Stacking of close-packed layers, with J₁, J₂ and J₃

An infinite stack of close-packed layers has each layer in position A, B or C, unlike the one below. Let σᵢ = +1 if the step to layer i is A→B, B→C or C→A, and −1 otherwise. The energy is the sum over i of w = −J₁σᵢ₋₁σᵢ − J₂σᵢ₋₂σᵢ − J₃σᵢ₋₃σᵢ. Bound the least energy per layer, E₀, over all sequences, for (J₁, J₂, J₃) = (−1, 4, 1) and (4, −4, 7).

Call a layer h if its two neighbours have the same position, and c otherwise. Then σ changes sign exactly at the h layers, so the letters fix every term. A sequence is a walk v → v′ on 4 states, the last two symbols, and w(x) is the cost of appending x. For any function u, u(v′) − u(v) telescopes, so E₀ ≥ min [w + u(v′) − u(v)] over all steps. Any cycle's mean cost is an upper bound, and the best u reaches the minimum mean cycle.

For (−1, 4, 1), no step is cheaper than appending h to ch, so E₀ ≥ −1 − 4 − 1 = −6. Howard's policy iteration chooses one step p from each state, at first the cheapest. It keeps the best cycle, reroutes the states that miss it, and solves u(v) = w − (cycle mean) + u(v′) along p. The next round takes the steps of least w + u(v′). The table gives each round's p, after rerouting, and its u.

v | w(c) | w(h) | p₁ | u₁
cc | −4 | 4 | c | 0
ch | 6 | −6 | h | 8
hc | −2 | 2 | c | 2
hh | 4 | −4 | c | 10

Round 1: repeating (c) = 3C gives E₀ ≤ −4. Take u = u₁. Then no excess Δ = w + u(v′) − u(v) + 4 is negative:

v | u | Δ(c) | Δ(h)
cc | 0 | 0 | 16
ch | 8 | 4 | 0
hc | 2 | 0 | 12
hh | 10 | 0 | 0

Δ vanishes along cc → cc, which repeats (c), the polytype 3C with layers ABC, so E₀ = −J₁ − J₂ − J₃ = −4. The only other such cycle, (h) = 2H, shares no state with it, so there is no residual entropy. Now vary J₂ alone. As E₀ is concave, certificates at the crossings and limits (not shown) prove the whole table.

a ground state | E₀ | range
(ch) = 4H | J₂ | J₂ ≤ −2
(chh) = 9R | (J₂ − 4)/3 | −2 ≤ J₂ ≤ 1
(c) = 3C | −J₂ | J₂ ≥ 1

For (4, −4, 7), no step is cheaper than appending c to hh, so E₀ ≥ −4 − 4 − 7 = −15.

v | w(c) | w(h) | p₁ | u₁ | p₂ | u₂
cc | −7 | 7 | c | 0 | c | 0
ch | −1 | 1 | c | 20 | h | 14
hc | 7 | −7 | c | 14 | c | 14
hh | −15 | 15 | c | 6 | c | 6

Gaps are relative to the full range of the energy per layer, from the minimum to the maximum mean cycle, 22.
Round 1: repeating (c) = 3C gives E₀ ≤ −7. The worst step, ch → hh, gives E₀ ≥ 1 + 6 − 20 = −13, a gap of 27%.
Round 2: repeating (c) = 3C gives E₀ ≤ −7. Take u = u₂. Then no excess Δ = w + u(v′) − u(v) + 7 is negative:

v | u | Δ(c) | Δ(h)
cc | 0 | 0 | 28
ch | 14 | 6 | 0
hc | 14 | 0 | 0
hh | 6 | 0 | 22

Δ vanishes along cc → cc, which repeats (c), the polytype 3C with layers ABC, so E₀ = −J₁ − J₂ − J₃ = −7. The only other such cycle, (chh) = 9R, shares no state with it, so there is no residual entropy. Now vary J₃ alone.

a ground state | E₀ | range
(cch) = 6H | (3J₃ − 8)/3 | J₃ ≤ −4/3
(ch) = 4H | −4 | −4/3 ≤ J₃ ≤ 4
(c) = 3C | −J₃ | J₃ ≥ 4